Four strictly correlated electrons in an exponential cloud with a dome-shaped core

In continuous three-dimensional space, four electrons have a density ρ that is the sum of a part ∝ (1 − r²/4)^(3/2) for r < 2, holding 1, and a part ∝ exp(−0.4r), holding 3. Pairs at distance d repel with w = 1/d. V is the least mean repulsion of any plan, a joint distribution of the 4 positions with density ρ.

Bounds on V and on integrals are rounded outwards (lower ones down, upper ones up), and percentages come from the printed numbers unless stated otherwise. The tangent's constant term is rounded down.

For a closed-form bound, project each position stereographically to a unit vector X in four dimensions, with r = 4.1 on the equator. Then 1/d = cc′/|X − X′| for c² = 8.2/(16.81 + r²). By its tangent in |X − X′|² near 1.65², 1/|X − X′| is at least 0.6864 + 0.2226 X·X′. The pair sums are squares of Σc and ΣcX less self-terms, and a mean square is at least the squared mean. With ∫ρc ≥ 1.807, ∫ρc² ≤ 0.9370 and |∫ρcX| ≥ 0.37, this gives V ≥ ½[0.6864(1.807² − 0.9370) + 0.2226(0.37² − 0.9370)] ≥ 0.710.

Upper bounds. The mean number N(r) within r is 1, 2, … at r = 1.67, 5.09, 8.58. Cut ρ into 1600 thin shells of equal weight, deal them into 400 equally likely configurations, optimize each one's angles and rotate it at random. Placing electrons at N(r) = t, 1 + t, 2 + t, … for 0 < t < 1 gives V ≤ 0.74661, the zigzag t, 2 − t, 2 + t, 4 − t gives 0.71673, and annealing the deal gives 0.71561 (3 s).

Lower bounds. Suppose w ≥ g = u(r) + u(r′) + Σ_{l≤L} K_l(r, r′) P_l(cos θ) at all radii and mutual angles θ, where each kernel K_l is positive semidefinite. Summed over all pairs and self-pairs, its term is a sum of squared multipole moments, which average at least those of ρ (zero for l > 0). So V ≥ 3∫ρu + ½∬ρρK₀ − ½Σ∫ρK_l(r, r). A semidefinite program finds g in 18 radial splines, and interval arithmetic checks it everywhere, lowering it slightly where needed. Gaps to the best plan are relative to its repulsion:
L | unknowns | V ≥ | gap | time | g at r = r′ = 5.1
0 | 171 | 0.65284 | 8.8% | 6 s | 0.098
1 | 342 | 0.71469 | 0.13% | 7 s | 0.133 + 0.039 cos θ
2 | 513 | no gain | 0.13% | 9 s | 0.133 + 0.039 cos θ
3 | 684 | no gain | 0.13% | 8 s | 0.133 + 0.039 cos θ
Terms of g under 0.0005 in size are left out.

So 0.71469 ≤ V ≤ 0.71561. What follows is uncertified. In the best plan, multipole fluctuations account for 38% of the unrounded gap (l = 0) and 8% (l = 1). The rest is any other l, w − g on the plan's pairs, and discretization.

The bound's derivative approximates the Kantorovich potential v = δV/δρ; a trap −v would balance the repulsion. The last three columns are averages over the best plan, for an electron at r and for the count within r:
r | N(r) | ρ | v − v(15) | r² × outward force | distance to nearest neighbour | count's variance
0.8 | 0.20 | 0.084 | 0.513 | 0.02 | 5.2 | 0.16
1.2 | 0.55 | 0.057 | 0.495 | 0.08 | 4.4 | 0.25
1.7 | 1.02 | 0.019 | 0.460 | 0.27 | 3.3 | 0.02
3.1 | 1.39 | 0.0022 | 0.355 | 0.64 | 4.3 | 0.24
4.5 | 1.81 | 0.0013 | 0.271 | 1.06 | 5.1 | 0.16
5.7 | 2.20 | 0.00078 | 0.213 | 1.40 | 6.0 | 0.17
7 | 2.59 | 0.00046 | 0.162 | 1.73 | 7.0 | 0.27
8.6 | 3.00 | 0.00024 | 0.112 | 2.03 | 8.4 | 0.41
11 | 3.44 | 9.4×10⁻⁵ | 0.0583 | 2.27 | 11 | 0.25
15 | 3.81 | 1.9×10⁻⁵ | 0 | 2.49 | 14 | 0.15

How closely the rounded series for g follow w at r = r′ = 5.1 (rounded and not yet lowered, they can slightly exceed it):
θ | w | L = 1 | L = 2 | L = 3
15° | 0.751 | 0.171 | 0.171 | 0.171
30° | 0.379 | 0.167 | 0.167 | 0.167
45° | 0.256 | 0.161 | 0.161 | 0.161
60° | 0.196 | 0.153 | 0.153 | 0.153
75° | 0.161 | 0.143 | 0.143 | 0.143
90° | 0.139 | 0.133 | 0.133 | 0.133
105° | 0.124 | 0.123 | 0.123 | 0.123
120° | 0.113 | 0.114 | 0.114 | 0.114
150° | 0.101 | 0.099 | 0.099 | 0.099
180° | 0.098 | 0.094 | 0.094 | 0.094

Each program's dual is a relaxed pair distribution. In any plan 4 + 2⟨Σ_{i<j} P_l(cos θ)⟩ is a mean square, but these distributions need to keep it nonnegative only for l ≤ L:
l | L = 1 | L = 2 | L = 3 | plan
1 | 0.6 | 0.6 | 0.6 | 0.5
2 | 4 | 4 | 4 | 4
3 | 5 | 5 | 4 | 4
4 | 5 | 5 | 5 | 5
5 | 4 | 4 | 3 | 2.6
6 | 6 | 6 | 6 | 5

Some of the plan's configurations, as radii and angles from the outermost, with their repulsion before rounding:
8.3 at 0°, 6.6 at 129°, 4.7 at 116°, 0.63 at 42°: repulsion 0.738
13 at 0°, 5.5 at 128°, 4.2 at 115°, 0.94 at 22°: repulsion 0.696
17 at 0°, 5.8 at 138°, 3.5 at 106°, 1.2 at 39°: repulsion 0.673
12 at 0°, 7.5 at 153°, 2.7 at 100°, 1.3 at 66°: repulsion 0.720
10 at 0°, 9.2 at 173°, 1.8 at 92°, 1.5 at 85°: repulsion 0.756